He⁺ in a hard sphere with a cubic field and a field gradient

In atomic units and without spin, H = ½p² − 2/r + 20(x⁴ + y⁴ + z⁴ − 3x²y² − 3y²z² − 3z²x²) − 20(2z² − x² − y²) in the continuum ball r < 1, with ψ = 0 at its wall. Enclose E, the lowest level with L_z ≡ 0 mod 4, even parity in y and odd parity in z. Levels are counted within that sector.

Bounds are rounded outwards (lower ones and floors down, upper ones up). Gaps come from the printed numbers.

Split off U = 20(x⁴ + y⁴ + z⁴ − 3x²y² − 3y²z² − 3z²x²) − 20(2z² − x² − y²), which is at least −40/3 − 40 = −160/3 in the ball. The rest separates, and local energies bound its first levels:
level | orbital (m) | at least | with U = −160/3
1 | 2p (0) | 6.30 | −47.04
2 | 4f (0) | 21.36 | −31.98
3 | 3p (0) | 25.07 | −28.27
4 | 6h (0) | 40.98 | −12.36
5 | 6h (4) | 40.98 | −12.36
6 | 5f (0) | 50.52 | −2.82
7 | 4p (0) | 54.04 | 0.70
8 | 8k (0) | 65.30 | 11.96
9 | 8k (4) | 65.30 | 11.96
10 | 7h (0) | 80.74 | 27.40

Try f = r(1 − r)Y(1, 0), where Y(ℓ, m) are normalized spherical harmonics with Condon–Shortley signs, taken real and going as cos mφ.
  (x⁴ + y⁴ + z⁴ − 3x²y² − 3y²z² − 3z²x²)Y(1, 0) = r⁴[(4√21/63)Y(3, 0) + (√1155/231)Y(5, 4) + (5√33/99)Y(5, 0)], and ⟨r⁴⟩ = 7/33.
  (2z² − x² − y²)Y(1, 0) = r²[(4/5)Y(1, 0) + (6√21/35)Y(3, 0)], and ⟨r²⟩ = 5/12.
With ⟨½p²⟩ = 21/2 and ⟨1/r⟩ = 7/4, E ≤ 10.5 − 3.5 − 20/3 ≤ 0.34, and the variance is 54.04. Temple's bound E ≥ ⟨H⟩ − variance/(ρ − ⟨H⟩) needs a floor ρ under level 2 but above ⟨H⟩, and −31.98 is too low.

To raise it, replace U by sU − (160/3)(1 − s), so that every level rises with s. A floor ρ for one level then stays valid at larger s. There, each negative root of (H − ρ)v = μ(H − ρ)²v in a basis gives a floor ρ + 1/μ for one of the levels below (Lehmann). With 100 polynomials, and each s chosen beforehand from their Ritz values:
s | floor used | new floors, from level 1 | seconds, given the matrices
0.25 | 27.40 for level 10 | −35.24, −19.92, −16.17, −0.27, 1.48, 9.41, 12.93, 23.94, 24.86 | 0.005
0.45 | 23.94 for level 8 | −26.01, −10.53, −6.38, 9.33, 12.36, 18.87, 23.03 | 0.005
0.5 | 23.03 for level 7 | −23.73, −8.20, −3.93, 11.72, 15.05, 21.20 | 0.004
0.6 | 21.20 for level 6 | −19.20, −3.56, 0.96, 16.51, 20.40 | 0.004
0.65 | 20.40 for level 5 | −16.95, −1.25, 3.39, 18.90 | 0.004
0.95 | 18.90 for level 4 | −3.69, 12.61, 17.86 | 0.004
1 | 17.86 for level 3 | −1.51, 14.91 | 0.004
With ρ = 14.91 as the floor for level 2, the single function f gives about 0.333 − 54.04/14.58, so E ≥ −3.4. Four orthogonal functions, each normalized, do better:
function | row of H | row of H² | coefficient
r(1 − r)Y(1, 0) | 0.33, 0.77, −5.69, 0.46 | 54.15, 130.15, −129.96, −56.88 | 50
r(1 − r)(r − 5/8)Y(1, 0) | 0.77, 21.87, −4.07, −4.03 | 130.15, 972.37, −241.40, −432.58 | −8
r³(1 − r)Y(3, 0) | −5.69, −4.07, 19.91, 10.83 | −129.96, −241.40, 875.87, 1885.87 | 8
r³(1 − r)(r − 3/4)Y(3, 0) | 0.46, −4.03, 10.83, 59.76 | −56.88, −432.58, 1885.87, 7680.69 | −2
That mixture has ⟨H⟩ ≈ −1476.6/2632 ≈ −0.56, ⟨H²⟩ ≈ 44381.92/2632 ≈ 16.86 and variance 16.5, so −1.7 ≤ E ≤ −0.5.

Lehmann's lower bound is Temple's for the best mixture. Here it and Ritz's upper bound use polynomials in r, x, y and z that vanish at the wall, and Δ ≈ 16.4 is the distance to level 2.
degree | functions | Lehmann from 14.91 | Ritz | gap/Δ | seconds, given the matrices
2 | 1 | −3.4 | 0.4 | 0.23 | 0.003
3 | 2 | −1.9 | 0.4 | 0.14 | 0.003
4 | 4 | −1.80 | −1.25 | 0.034 | 0.003
5 | 6 | −1.539 | −1.479 | 0.0037 | 0.003
6 | 10 | −1.526 | −1.495 | 0.0019 | 0.003
8 | 20 | −1.5124 | −1.5046 | 4.8e-4 | 0.004
10 | 35 | −1.50576 | −1.50551 | 1.5e-5 | 0.004
12 | 56 | −1.5055612 | −1.5055545 | 4.1e-7 | 0.005
The first floor, −31.98, is below E itself.

The best function has ⟨x⁴ + y⁴ + z⁴ − 3x²y² − 3y²z² − 3z²x²⟩ ≈ 0.0477 (f has 0) and ⟨2z² − x² − y²⟩ ≈ 0.543 (f has 0.333), and its largest weights are 0.9105 on Y(1, 0), 0.0891 on Y(3, 0), 2.4e-4 on Y(5, 0), 7.4e-5 on Y(5, 4) and 5.4e-5 on Y(7, 0) (uncertified).

Scaling the applied fields:
factor | steps in s | level 2's floor before | after | lower | upper
0.1 | 1 | 16.02 | 19.45 | 5.7198 | 5.7199
0.3 | 1 | 5.36 | 19.78 | 4.4190 | 4.4191
0.7 | 5 | −15.98 | 17.06 | 1.2875 | 1.2876
1 | 7 | −31.98 | 14.91 | −1.5056 | −1.5055
1.3 | 8 | −47.98 | 3.75 | −4.6406 | −4.6405